Deep tunnelling of CD₃ in methyl vinyl ether

The CD₃ group of methyl vinyl ether (SMILES C=COC), with the dihedral C–C–O–C near 5°, turns about its C–O bond. In cm⁻¹, on 2π-periodic functions,

H = −2.95 d²/dφ² + V, V = 1314(1 − cos 3φ)/2 − 111(1 − cos 6φ)/2.

V was fitted to MP2/def2-TZVP energies along a relaxed scan, and F = 2.95 comes from the reduced moment of inertia; the rounded numbers define H.

The ground state, of energy E₀, has period 2π/3. The lowest level whose state gains a phase exp(2πi/3) over that angle lies higher by δ. Bound δ without subtracting two energies. All claims are about this model, not about experiment.

Bounds on E₀, δ and the integrals M and R are rounded outwards (lower ones down, upper ones up), but the tabulated q± and ψ± to the nearest. Ratios, percentages and bounds on δ come from the printed numbers.

Put θ = 3φ, let ψ be the ground state, and write M = ∫ψ² dθ and R = ∫ψ⁻² dθ over one period. Write the other state as fψ, with f(θ + 2π) = exp(2πi/3)f(θ). Then δ = min 26.55∫ψ²|f′|²/∫ψ²|f|². Over any period f changes by √3|f|, so by Cauchy–Schwarz 3|f|² ≤ R∫ψ²|f′|², and δ ≥ 79.65/(MR). Since 4·111 < 1314, V rises all the way from θ = 0 to π, and ψ falls. Now try f = 1 + (exp(2πi/3) − 1)t, with t(θ) = R⁻¹∫₀^θ ψ⁻². It has |f|² = 1 − 3t(1 − t), and ψ²t ≤ θ/R up to π, so ∫ψ²|f|² ≥ M − 3π²/R and δ ≤ 79.65/(MR − 3π²).

A rough E₀ is enough. With c = cos θ, exp(2.8c) has local energy 337.848 − 582.66c + 319.152c² ≥ 71.9, which is Barta's lower bound. The state cos^12(θ/2) has ⟨c⟩ = 12/13 and energy 26.55·12²/92 + 1314/26 − 111·25/(13·14) ≈ 41.56 + 50.54 − 15.25. So 71.9 ≤ E₀ ≤ 76.9.

Start at the barrier top with ψ = 1, ψ′ = 0, and follow ψ″ = qψ, q = (V − E₀)/26.55, into the well. By Sturm's comparison a larger q makes ψ larger. On 8 steps of 22.5°, use q₊ = (max V − 71.9)/26.55 or q₋ = (min V − 76.9)/26.55, with values of ψ± at each step's end:

θ | V | q₋ | q₊ | ψ₋ | ψ₊
180° to 157.5° | 1314.0 to 1247.7 | 44.10 | 46.78 | 6.82 | 7.37
157.5° to 135° | 1247.7 to 1066.1 | 37.26 | 44.29 | 77.8 | 101
135° to 112.5° | 1066.1 to 813.7 | 27.75 | 37.45 | 664 | 1170
112.5° to 90° | 813.7 to 546.0 | 17.67 | 27.94 | 3890 | 10100
90° to 67.5° | 546.0 to 310.8 | 8.811 | 17.86 | 14900 | 59300
67.5° to 45° | 310.8 to 136.9 | 2.261 | 8.999 | 36600 | 229000
45° to 22.5° | 136.9 to 33.8 | −1.625 | 2.449 | 57600 | 571000
22.5° to 0° | 33.8 to 0.0 | −2.896 | −1.437 | held | 920000

The first entries are cosh(6.641π/8) and cosh(6.840π/8). ψ₋ is held constant from the step on which it would turn down, since the true ψ keeps rising. Integrating exactly, M ≤ 2∫ψ₊² ≤ 6.03×10¹¹ and R ≤ 2∫ψ₋⁻² ≤ 0.3014, which already proves δ ≥ 4.38×10⁻¹⁰ cm⁻¹. The table refines the steps, and its starred rows use 76.575 ≤ E₀ ≤ 76.576, from 13 plane waves and a Schur complement.

steps | M | R | δ | upper/lower | time
8 | [5.04×10⁹, 6.03×10¹¹] | [0.2924, 0.3014] | [4.38×10⁻¹⁰, 5.41×10⁻⁸] | 120 | 1 ms
20 | [2.23×10¹⁰, 1.62×10¹¹] | [0.2926, 0.2949] | [1.66×10⁻⁹, 1.23×10⁻⁸] | 7.4 | 2 ms
100 | [4.74×10¹⁰, 7.84×10¹⁰] | [0.29285, 0.29370] | [3.45×10⁻⁹, 5.74×10⁻⁹] | 1.66 | 7 ms
500 | [5.49×10¹⁰, 6.77×10¹⁰] | [0.29293, 0.29359] | [4.00×10⁻⁹, 4.96×10⁻⁹] | 1.24 | 40 ms
2500 | [5.66×10¹⁰, 6.57×10¹⁰] | [0.29295, 0.29357] | [4.12×10⁻⁹, 4.81×10⁻⁹] | 1.17 | 200 ms
2500* | [5.713×10¹⁰, 5.799×10¹⁰] | [0.2935156, 0.2935255] | [4.679×10⁻⁹, 4.750×10⁻⁹] | 1.015 | 200 ms
20000* | [5.750×10¹⁰, 5.762×10¹⁰] | [0.2935199, 0.2935213] | [4.7094×10⁻⁹, 4.7194×10⁻⁹] | 1.0021 | 1.4 s

At 2500 steps the rough E₀ accounts for 91% of ln(upper/lower). In the end E₀ is known to 0.001 cm⁻¹ and δ to 1.0×10⁻¹¹, or 0.21% of itself; subtraction would need both levels to 13 digits (uncertified, it gives 4.7146×10⁻⁹). Half a tunnelling period of the CD₃ group in methyl vinyl ether is about 0.0035 s. Mathieu's deep-well formula 159.3·√(2/π)·s^(3/4)·exp(−4√s), with s = 1314/26.55 ≈ 49.4915 and the term −111(1 − cos 6φ)/2 ignored, gives 1.43×10⁻⁹, or 0.304 times the lower bound.

Gaps and ratios use the printed bounds unless stated. Intermediate decimals and uncertified values are each rounded from full precision. The final bounds are the row with 20000 steps, and the worked staircase is the first row.